A Delsarte–Yudin test of the axes through the 3-element subsets of 14 objects as a ground state of 1/r on ℝP¹²

N = 364 undirected axes in ℝ¹³ act as classical particles. Two at an angle θ have the distance r = sin θ. The energy E sums 1/r over all 66066 pairs, and E₀ is its minimum. The candidate is the axes through the vectors in ℝ¹⁴ with 3 entries 11 and 11 entries −3, normalized, in the hyperplane of zero sum.

Bounds are rounded outwards (lower ones down, upper ones up). Unlike other decimals, differences from a bound (also as percentages) use its printed value.

Each has squared length 462. Moving j of the positive entries, in C(3, j) C(11, j) ways, lowers the dot product by 196j, so the inner product of the unit vectors is 1 − (14/33)j. For axes these inner products are squared.

With t = cos²θ, a pair has f(t) = 1/(1 − t)^(1/2). The zonal polynomials of ℝP¹² are P₁ = (13t − 1)/12, P₂ = (85t² − 30t + 1)/56, P₃ = (2261t³ − 1615t² + 255t − 5)/896, P₄ = (10925t⁴ − 12236t³ + 3990t² − 380t + 5)/2304, P₅ = (10005t⁵ − 15525t⁴ + 8050t³ − 1610t² + 105t − 1)/1024, … Decimals are calculated from unrounded values, and then rounded.
t | partners n | f | P₁ | P₂ | P₃ | P₄ | P₅
25/1089 | 165 | 1.01168 | −191/3267 | 7541/1185921 | 3.3725×10⁻⁵ | −0.00076641 | 0.00063976
9/121 | 165 | 1.039402 | −1/363 | −199/14641 | 11789/1771561 | −0.0025568 | 0.00074504
361/1089 | 33 | 1.223061 | 901/3267 | 8381/1185921 | −0.017385 | 0.0015997 | 0.0026415
So E/N = ½ Σ n f = 189.3948. The candidate's structure factors S_k = 1 + Σ n P_k are S₁ = 0, S₂ = 476/11979, S₃ = 1.5299, S₄ = 0.50446, S₅ = 1.3157, so it's a 1-design. Any configuration's S_k are sums of squares, and for h = Σ c_k P_k,
2E/N = 364c₀ − h(1) + Σ n (f − h) + Σ_(k≥1) c_k S_k.
A bound needs h ≤ f and c₁, c₂, … ≥ 0.

Interpolating f at its own 25/1089, 25/1089, 9/121, 9/121, 361/1089, 361/1089 gives Newton coefficients 1.01168, 0.5177253, 0.4156907, 0.3725532, 0.4689368, 0.615645, and h = 1.046388 + 0.6512324 P₁ + 0.5485896 P₂ + 0.4224132 P₃ + 0.2320478 P₄ + 0.06301054 P₅. It proves E₀/N ≥ 188.960, and misses the candidate by (c₂S₂ + c₃S₃ + c₄S₄ + c₅S₅)/2 ≈ 0.43.

In an ideal 2-design, the 363 partners would have Σt = 27, Σt² = 23/5. Radau quadrature puts them at 0 and the root of 135t − 23, that is at 0, 0.1704, with weights 204.52, 158.48. Let h touch f nearby. The divided differences of f at 0, 1/5, 1/5 are
order 0: 1, 1.118034, 1.118034
order 1: 0.5901699, 0.6987712
order 2: 0.5430065
Newton's products expand as
t = 1/13 + (12/13) P₁
t(t − 1/5) = (12/85) P₁ + (56/85) P₂
So h = 1.045398 + 0.621432 P₁ + 0.3577455 P₂. The slack f − h = t(t − 1/5)² f⁽³⁾(ξ)/6 is nonnegative, like every derivative of f. Hence E₀/N ≥ (364c₀ − h(1))/2 ≈ (364 × 1.045398 − 2.02458)/2, and
189.250 ≤ E₀/N ≤ 189.395.

These bounds differ by 0.145, which is 27% of the 0.534 saved over random positions. Of the slack, 19.3% comes from t = 25/1089, 33.0% from t = 9/121, 42.8% from t = 361/1089 and 4.9% from S₂.

Lower degrees give 188.65 (degree 1, contacts at 0.074).